A Delsarte–Yudin test of the axes through an eigenspace embedding of the Gewirtz graph as a ground state of 1/r⁶ on ℝP¹⁹

N = 56 undirected axes in ℝ²⁰ act as classical particles. Two at an angle θ have the distance r = sin θ. The energy E sums 1/r⁶ over all 1540 pairs, and E₀ is its minimum. The candidate is the axes through the vertices of the Gewirtz graph, which is distance-regular with intersection array {10, 9; 1, 2}, projected on the eigenspace −4 of its adjacency matrix and normalized.

Bounds are rounded outwards (lower ones down, upper ones up). Unlike other decimals, differences from a bound (also as percentages) use its printed value.

A vertex has 10, 45 others at graph distances 1, 2. The eigenvalue equation for the inner products t_i at distance i reads 10t₁ = −4, 1 + 9t₂ = −4t₁, so they are −2/5, 1/15. Their squares sum to 14/5 over all vertices, which confirms the dimension 56/(14/5) = 20. For axes these inner products are squared.

With t = cos²θ, a pair has f(t) = 1/(1 − t)³. The zonal polynomials of ℝP¹⁹ are P₁ = (20t − 1)/19, P₂ = (176t² − 44t + 1)/133, P₃ = (5824t³ − 3120t² + 360t − 5)/3059, … Decimals are calculated from unrounded values, and then rounded.
t | partners n | f | P₁ | P₂ | P₃
1/225 | 45 | 1.01345 | −41/855 | 5843/961875 | −0.0011315
4/25 | 10 | 15625/9261 | 11/95 | −137/11875 | −7627/6828125
So E/N = ½ Σ n f = 31.239. The candidate's structure factors S_k = 1 + Σ n P_k are S₁ = 0, S₂ = 24752/21375, S₃ = 0.93791, so it's a 1-design. Any configuration's S_k are sums of squares, and for h = Σ c_k P_k,
2E/N = 56c₀ − h(1) + Σ n (f − h) + Σ_(k≥1) c_k S_k.
A bound needs h ≤ f and c₁, c₂, … ≥ 0.

Interpolating f at its own 1/225, 1/225, 4/25, 4/25 gives Newton coefficients 1.01345, 3.05393, 8.21051, 17.2472, and h = 1.2109 + 5.29532 P₁ + 10.9855 P₂ + 9.05894 P₃. It proves E₀/N ≥ 20.62, and misses the candidate by (c₂S₂ + c₃S₃)/2 ≈ 10.6.

With S₁ = 0 the 55 partners have the mean t = 9/275, so Jensen's inequality suggests a tangent nearby. At t = 1/30, f = 27000/24389 and f′ = 3.43569, so the tangent is h = 823500/707281 + 3.26391 P₁. The slack f − h = (900/707281)(t − 1/30)²(5281 − 7140t + 2700t²)/(1 − t)³ is nonnegative on [0, 1). Hence E₀/N ≥ (56c₀ − h(1))/2 = (56 × 823500/707281 − 108000/24389)/2, and
30.386 ≤ E₀/N ≤ 31.239.

These bounds differ by 0.853, which is 39% of the 2.21 saved over random positions. Of the slack, 14.9% comes from t = 1/225 and 85.1% from t = 4/25. The candidate is not a ground state: numerical descent reaches a verified E/N ≤ 30.414, which is below the candidate's E/N by 0.825, or 97% of the gap. So 30.386 ≤ E₀/N ≤ 30.414.